Weighted clusters for a compass-type model on the J₁–J₂ face-centred cubic lattice, K = (−1, −0.8, −1)

Spins 1/2 with Pauli matrices σ = (X, Y, Z) sit on the infinite J₁–J₂ face-centred cubic lattice. Its 3D cell has one site (A), and A(1,0,0) is A shifted by (1,0,0) cells. Each cell's nine bonds form three symmetry classes:
class 1, K₁ = −1: x-bonds A–A(1,0,0), A–A(0,1,0), A–A(0,0,1) (first neighbours, making a connected net)
class 2, K₂ = −0.8: y-bonds A–A(1,−1,0), A–A(1,0,1), A–A(0,1,1) (first neighbours, making sheets)
class 3, K₃ = −1: y-bonds A–A(1,1,1), A–A(1,−1,1), A–A(1,−1,−1) (second neighbours, making separate nets)
H = Σ K σᵞᵢσᵞⱼ counts each bond once. Here γ is the bond's own axis. Bound the ground-state energy per site, e.

Bounds are rounded outwards (lower ones down, upper ones up). Unless stated otherwise, gaps and percentages come from the printed numbers.

Let k₁, k₂, k₃ be the means of ⟨σᵞσᵞ⟩ over each class. Then e = −3k₁ − 2.4 k₂ − 3k₃. A site's half of its bonds splits by axis into anticommuting sums, with norms (3, 5.4) at A. Their squares add, so e ≥ −√(3² + 5.4²) ≥ −6.1774.

Any state bounds e from above. These repeat a unit along the given cell vectors, perhaps with commuting or disjoint gates on top, so that interval arithmetic can evaluate them on the infinite lattice.
optimized unit | repeated by | e ≤
one unentangled spin | (1,0,0) (0,1,0) (0,0,1) | −5.4 + 10⁻⁶
one spin with 9 commuting gates exp(−iθSᶻSᶻ), one a bond, in local axes | (1,0,0) (0,1,0) (0,0,1) | −5.4697
one 16-site cluster | (3,−1,0) (1,−2,1) (0,2,2) | −5.4350
one 16-site cluster joined by four 4-site gates | (3,−1,0) (1,−2,1) (0,2,2) | −5.4504

For Anderson's cluster bound, spread one cell's total couplings, −3 for k₁, −2.4 for k₂ and −3 for k₃, over the matching terms in a cluster, to make an operator W. Averaged over its symmetry copies, ⟨W⟩ = e in the ground state, so e ≥ λ for its lowest eigenvalue λ. The weights can be tuned, and other terms added with weights that cancel over equivalent places, since neither changes that average. These are six of 50 clusters tried with tuned weights, each the best trade-off of bound and simplicity in its size range, except III, picked as a weaker contrast:
I, A with four of its 18 neighbours: A, A(−1,1,0), A(−1,0,−1), A(0,1,0), A(0,0,−1)
II, a tetrahedron with three of its 36 neighbours: A, A(1,0,0), A(0,1,0), A(0,0,−1), A(1,1,0), A(1,0,−1), A(0,1,−1)
III, a class-2 triangle with three of its 31 neighbours and one further site: A, A(1,−1,0), A(0,−1,−1), A(0,1,0), A(2,−1,0), A(0,−1,−2), A(1,0,−1)
IV, a 5-site simplex with four of its 38 neighbours: A, A(1,0,0), A(0,0,−1), A(1,−1,0), A(0,−1,−1), A(1,−1,−1), A(0,1,0), A(1,0,−1), A(0,−1,0)
V, a tetrahedron with six of its 36 neighbours and one further site: A, A(1,0,0), A(0,1,0), A(0,0,−1), A(1,1,0), A(1,0,−1), A(0,1,−1), A(1,1,−1), A(1,1,1), A(1,−1,−1), A(−1,1,−1)
VI, A with twelve of its 18 neighbours: A, A(1,−1,0), A(−1,1,0), A(1,0,1), A(−1,0,−1), A(0,1,1), A(0,−1,−1), A(1,0,0), A(−1,0,0), A(0,1,0), A(0,−1,0), A(0,0,1), A(0,0,−1)

The table has certified lower bounds on e, with the number of free weights in brackets. The gap is from a row's best bound to the best trial state's energy, relative to that energy's magnitude, 5.4697.
cluster | sites | bonds by class | equal weights | tuned weights | added pair terms | added four-site terms | gap | seconds
I | 5 | 4+4+2 | −5.7065 | −5.6671 (3) | −5.6534 (9) | −5.6534 (24) | 3.4% | 0.2
II | 7 | 9+6+3 | −5.6158 | −5.5855 (2) | −5.5559 (6) | −5.5544 (33) | 1.5% | 0.6
III | 7 | 3+3+3 | −5.9740 | none free | none free | none free | 9.2% | 0.1
IV | 9 | 13+8+4 | −5.5728 | −5.5419 (13) | −5.5155 (48) | not run | 0.84% | 4
V | 11 | 15+12+6 | −5.5902 | −5.5253 (6) | −5.5122 (21) | not run | 0.78% | 2
VI | 13 | 18+18+12 | −5.5602 | −5.5059 (3) | −5.4998 (9) | not run | 0.55% | 9
On VI, tuned weights close 60% of the gap from −5.5602 and added pair terms 6.7%. The 5 sites of I beat the 7 of III by 0.3206.

Number the sites of V from 1 to 11. Each row's terms share its weight evenly.
for | terms | equal weight | mean in a ground state of that W | tuned weight
k₁ | 1–2, 1–3, 1–4 | −0.6 | 0.081 | −0.2
k₁ | 2–5, 2–6, 3–5, 3–7, 4–6, 4–7 | −1.2 | 0.117 | −1.6
k₁ | 5–8, 6–8, 7–8 | −0.6 | 0.258 | −0.5
k₁ | 5–9, 6–10, 7–11 | −0.6 | 0.121 | −0.7
k₂ | 2–3, 2–4, 3–4 | −0.6 | 0.968 | 0.4
k₂ | 2–9, 2–10, 3–9, 3–11, 4–10, 4–11 | −1.2 | 0.976 | −0.2
k₂ | 5–6, 5–7, 6–7 | −0.6 | 0.906 | −2.6
k₃ | 1–9, 1–10, 1–11 | −1.5 | 0.983 | −0.2
k₃ | 2–7, 3–6, 4–5 | −1.5 | 0.936 | −2.8
Equal weights let k₁ be 0.081 on 1–2 but 0.258 on the equivalent 5–8. Tuning gives these two terms the weights −0.067 and −0.17, and both means become 0.095 in a mixture of the tuned W's lowest states. With these rounded weights, interval Cholesky factorization proves W ≥ −5.5256, so e ≥ −5.5256. The table's −5.5253 comes from a separate certificate, with the weights tuned to seven decimals.

That optimum still tells apart operators that the lattice makes equivalent. Added terms equalize the sets (a), (b) and (c) in turn, each the best of up to four tried, using six of the 15 further free weights.
set | added terms | mean just before its turn | weight
(a) | Y₁Y₂, Y₁Y₃, Y₁Y₄ | 0.975 | −0.11
(a) | Y₂Y₅, Y₃Y₅, Y₄Y₆, Y₄Y₇, Y₂Y₆, Y₃Y₇ | 0.977 | 1.12
(a) | Y₆Y₈, Y₇Y₈, Y₅Y₈ | 0.000 | −0.42
(a) | Y₅Y₉, Y₆Y₁₀, Y₇Y₁₁ | 0.976 | −0.59
(b) | X₁X₅, X₁X₆, X₁X₇ | 0.024 | −0.1
(b) | X₂X₈, X₃X₈, X₄X₈ | 0.056 | 0.1
(c) | X₂X₃, X₂X₄, X₃X₄ | 0.053 | 0.04
(c) | X₂X₉, X₃X₉, X₄X₁₀, X₂X₁₀, X₃X₁₁, X₄X₁₁ | 0.056 | 0.09
(c) | X₅X₆, X₅X₇, X₆X₇ | 0.025 | −0.13
The nine earlier weights are now 0.02, −1.65, −0.73, −0.64, 0.68, 0.45, −3.53, 0.09, −3.09. With this rounding, W ≥ −5.5142, so e ≥ −5.5142, a gain of 0.0114. With unrounded weights, the three steps bring 61.6%, 17.7% and 20.7% of the gain. The table's −5.5122 comes from a separate certificate, with all 21 free weights tuned to seven decimals.

The best lower bound is the table's entry for VI with added pair terms, whose certificate isn't printed. So −5.4998 ≤ e ≤ −5.4697, which is 0.0697 to 0.0998 below the unentangled state's −5.4.
uncertified mean | optimum of cluster VI | best trial state | difference × coefficient in e
k₁ | 0.0715 | 0.0467 | 0.0744
k₂ | 0.9721 | 0.9870 | −0.0358
k₃ | 0.9841 | 0.9870 | −0.0087
The last column adds up to 0.0299, which differs from cluster VI's gap of 0.0301 owing to rounding.

Retuning cluster V, without added terms, at other values of K₂ gives these bounds, beside its uncertified means:
K₂ | e ≥ | k₁ | k₂ | k₃
−1.4 | −7.2886 | 0.06 | 0.99 | 0.99
−1.2 | −6.6980 | 0.07 | 0.98 | 0.98
−1 | −6.1098 | 0.08 | 0.98 | 0.98
−0.6 | −4.9468 | 0.12 | 0.96 | 0.96
−0.4 | −4.3822 | 0.16 | 0.92 | 0.93
0 | −3.6319 | 0.62 | 0.0002 | 0.60
Used as a trial state at another K₂, the original ground state has energy e + (3k₂)(K₂ + 0.8), which can't be below that row's bound. Since e ≤ −5.4697, K₂ = −0.4 gives k₂ ≥ (−4.3822 + 5.4697)/1.2 ≥ 0.906.